Bazley's bounds for two particles in a two-dimensional trap, with inverse-quartic repulsion

Two particles in ℝ² have H = ½(p₁² + p₂² + r₁² + r₂²) + V in oscillator units, with V = 30/r⁴ at distance r. E is the lowest level with relative angular momentum 1 (as for polarized fermions) and an unexcited centre of mass.

Bounds are rounded outwards (lower ones down, upper ones up). Gaps come from the printed numbers.

Write the state as f(r) times the free r exp(−r²/4). On f, H = 3 + K + V, and means ⟨…⟩ have the weight r³ exp(−r²/2). Here Krᵏ = k rᵏ − k(k + 2) rᵏ⁻², so Kr² = −8 + 2r². ⟨Krᵏ⟩ = 0 gives ⟨r²⟩ = 4, ⟨r⁴⟩ = 24, ⟨r⁶⟩ = 192 and ⟨r⁸⟩ = 1920.

K has eigenfunctions f₀ = 1 and f₁ = 1 − (1/4)r², at 0 and 2, and ⟨f₁²⟩ = ⟨1 − (1/2)r² + (1/16)r⁴⟩ = 1 − 2 + 3/2 = 1/2. If P projects on the first n, Schwarz's inequality gives Bazley's V ≥ P(PV⁻¹P)⁻¹P. K plus this smaller operator is an n × n matrix with all other levels untouched, so its levels are lower bounds. V⁻¹ = r⁴/30 needs
⟨f₀|r⁴|f₀⟩ = ⟨r⁴⟩ = 24
⟨f₀|r⁴|f₁⟩ = ⟨r⁴ − (1/4)r⁶⟩ = 24 − 48 = −24
⟨f₁|r⁴|f₁⟩ = ⟨r⁴ − (1/2)r⁶ + (1/16)r⁸⟩ = 24 − 96 + 120 = 48.
Normalized, V⁻¹ ≈ [[0.8000, −1.131], [−1.131, 3.200]], which is inverted before rounding.
n = 1 gives the level 30/24 ≈ 1.250 < 2, so E − 3 ≥ 1.250.
For n = 2, inverting and adding K gives [[2.500, 0.884], [0.884, 2.625]], with lowest eigenvalue 2.5625 − √(0.0625² + 0.884²) ≈ 1.676 < 4, so E − 3 ≥ 1.676.

Against the weight's r³, ⟨r⁻⁴⟩ diverges, so first-order theory gives no upper bound. Here are the bounds on E − 3, with gaps relative to V's shift of this level, about 1.70.
n | lower | below the final upper bound
1 | 1.250 | 26%
2 | 1.676 | 1.3%
4 | 1.681 | 1.0%
8 | 1.6939 | 0.27%
16 | 1.69834 | 0.0071%
32 | 1.698447 | 0.00083%
The last step divides the gap by 0.0071/0.00083 ≈ 8.6. Inner projections and Rayleigh–Ritz on 24 powers of r, odd ones included and the trial ones starting at r (0.24 s), give 1.698461019 ≤ E − 3 ≤ 1.698461062. Altogether 4.698461019 ≤ E ≤ 4.698461062.